A Robin wall in a linear-plus-cubic potential

(a) A particle on x > 0, with ψ′(0) = −(1/4)ψ(0), has H = −d²/dx² + V with V = 2x³ + 2x (ħ²/2m = 1). Enclose its lowest energy E₀.
(b) A particle on x > 0, with ψ′(0) = −2ψ(0), has H = −d²/dx² + V with V = 2x³ + 2x (ħ²/2m = 1). Enclose its lowest energy E₀.
(c) A particle on x > 0, with ψ′(0) = −3ψ(0), has H = −d²/dx² + V with V = 2x³ + 2x (ħ²/2m = 1). Enclose its lowest energy E₀.

Bounds are rounded outwards (lower ones down, upper ones up). Gaps and percentages come from the rounded numbers as printed.

(a) The energy is ∫(ψ′² + Vψ²) − (1/4)ψ(0)². Completing the square with any W gives ∫((ψ′ + Wψ)² + Uψ²), with U = V + W′ − W², plus a boundary term. The boundary term is (W(0) − 1/4)ψ(0)², so W(0) = 1/4 gives E₀ ≥ inf U.

For W = 1/4, U = 2x³ + 2x − 1/16, and
  U + 1/16 = 2x³ + 2x ≥ 0
so E₀ ≥ −1/16 > −0.063.

With W = 1/4 + ax, inf U is largest near a = 1.73. For W = 1/4 + 26x/15, U = 2x³ + 2x + 26/15 − (676x²/225 + 13x/15 + 1/16), and
  U − 5/3 = 2x³ − 676x²/225 + 17x/15 + 1/240 = 2x(x − 169/225)² + 253x/50625 + 1/240 ≥ 0
so E₀ ≥ 5/3 > 1.666.

Upper bound. In this form of the energy a trial state needs no condition at 0. Take ψ = (1 + 5x/2)φ with φ = e^(−5x/2), so that ψ′/φ = −25x/4. Averaging over the normalized φ², ⟨xⁿ⁺¹⟩/⟨xⁿ⟩ = (n + 1)/5, so ⟨x⟩ = 1/5, ⟨x²⟩ = 2/25, ⟨x³⟩ = 6/125, ⟨x⁴⟩ = 24/625 and ⟨x⁵⟩ = 24/625. Then
  norm = ⟨25x²/4 + 5x + 1⟩ = 1/2 + 1 + 1 = 5/2
  kinetic = ⟨625x²/16⟩ = 25/8
  potential = ⟨25x⁵/2 + 10x⁴ + 29x³/2 + 10x² + 2x⟩ = 12/25 + 48/125 + 87/125 + 4/5 + 2/5 = 69/25
Also ψ(0)²/∫φ² = 5, so E₀ ≤ (25/8 + 69/25 − 5/4)/(5/2) = 927/500 = 1.854.

So 1.666 ≤ E₀ ≤ 1.854, a gap of 10% of the height above the sum of min V and the bare contact level (1.83). Numerically (uncertified) E₀ ≈ 1.7684. On the same scale the lower bounds −0.063 and 1.666 miss it by 100% and 5.6%, and the upper by 4.7%.

(b) The energy is ∫(ψ′² + Vψ²) − 2ψ(0)². The boundary term is (W(0) − 2)ψ(0)², so W(0) = 2 gives E₀ ≥ inf U.

For W = 2, U = 2x³ + 2x − 4, and
  U + 4 = 2x³ + 2x ≥ 0
so E₀ ≥ −4.

With W = 2 + ax, inf U is largest near a = 0.548. For W = 2 + 7x/12, U = 2x³ + 2x + 7/12 − (49x²/144 + 7x/3 + 4), and
  U + 7/2 = 2x³ − 49x²/144 − x/3 + 1/12 = 2x(x − 1/3)² + (25/27)(x − 3/10)² + 29x²/432 ≥ 0
so E₀ ≥ −7/2 = −3.5.

Upper bound. Take ψ = (1 + x)φ with φ = e^(−3x), so that ψ′/φ = −3x − 2. Averaging over the normalized φ², ⟨xⁿ⁺¹⟩/⟨xⁿ⟩ = (n + 1)/6, so ⟨x⟩ = 1/6, ⟨x²⟩ = 1/18, ⟨x³⟩ = 1/36, ⟨x⁴⟩ = 1/54 and ⟨x⁵⟩ = 5/324. Then
  norm = ⟨x² + 2x + 1⟩ = 1/18 + 1/3 + 1 = 25/18
  kinetic = ⟨9x² + 12x + 4⟩ = 1/2 + 2 + 4 = 13/2
  potential = ⟨2x⁵ + 4x⁴ + 4x³ + 4x² + 2x⟩ = 5/162 + 2/27 + 1/9 + 2/9 + 1/3 = 125/162
Also ψ(0)²/∫φ² = 6, so E₀ ≤ (13/2 + 125/162 − 12)/(25/18) = −766/225 < −3.404.

So −3.500 ≤ E₀ ≤ −3.404, a gap of 16% of the height above the sum of min V and the bare contact level (0.585). Numerically (uncertified) E₀ ≈ −3.4147. On the same scale the lower bounds −4.000 and −3.500 miss it by 100% and 15%, and the upper by 1.8%.

(c) The energy is ∫(ψ′² + Vψ²) − 3ψ(0)². The boundary term is (W(0) − 3)ψ(0)², so W(0) = 3 gives E₀ ≥ inf U.

For W = 3, U = 2x³ + 2x − 9, and
  U + 9 = 2x³ + 2x ≥ 0
so E₀ ≥ −9.

With W = 3 + ax, inf U is largest near a = 0.353. For W = 3 + 3x/8, U = 2x³ + 2x + 3/8 − (9x²/64 + 9x/4 + 9), and
  U + 26/3 = 2x³ − 9x²/64 − x/4 + 1/24 = 2x(x − 1/4)² + (27/32)(x − 2/9)² + x²/64 ≥ 0
so E₀ ≥ −26/3 > −8.667.

Upper bound. Take ψ = (1 + 3x/4)φ with φ = e^(−15x/4), so that ψ′/φ = −45x/16 − 3. Averaging over the normalized φ², ⟨xⁿ⁺¹⟩/⟨xⁿ⟩ = 2(n + 1)/15, so ⟨x⟩ = 2/15, ⟨x²⟩ = 8/225, ⟨x³⟩ = 16/1125, ⟨x⁴⟩ = 128/16875 and ⟨x⁵⟩ = 256/50625. Then
  norm = ⟨9x²/16 + 3x/2 + 1⟩ = 1/50 + 1/5 + 1 = 61/50
  kinetic = ⟨2025x²/256 + 135x/8 + 9⟩ = 9/32 + 9/4 + 9 = 369/32
  potential = ⟨9x⁵/8 + 3x⁴ + 25x³/8 + 3x² + 2x⟩ = 32/5625 + 128/5625 + 2/45 + 8/75 + 4/15 = 502/1125
Also ψ(0)²/∫φ² = 15/2, so E₀ ≤ (369/32 + 502/1125 − 45/2)/(61/50) < −8.625.

So −8.667 ≤ E₀ ≤ −8.625, a gap of 11% of the height above the sum of min V and the bare contact level (0.373). Numerically (uncertified) E₀ ≈ −8.6266. On the same scale the lower bounds −9.000 and −8.667 miss it by 100% and 11%, and the upper by 0.43%.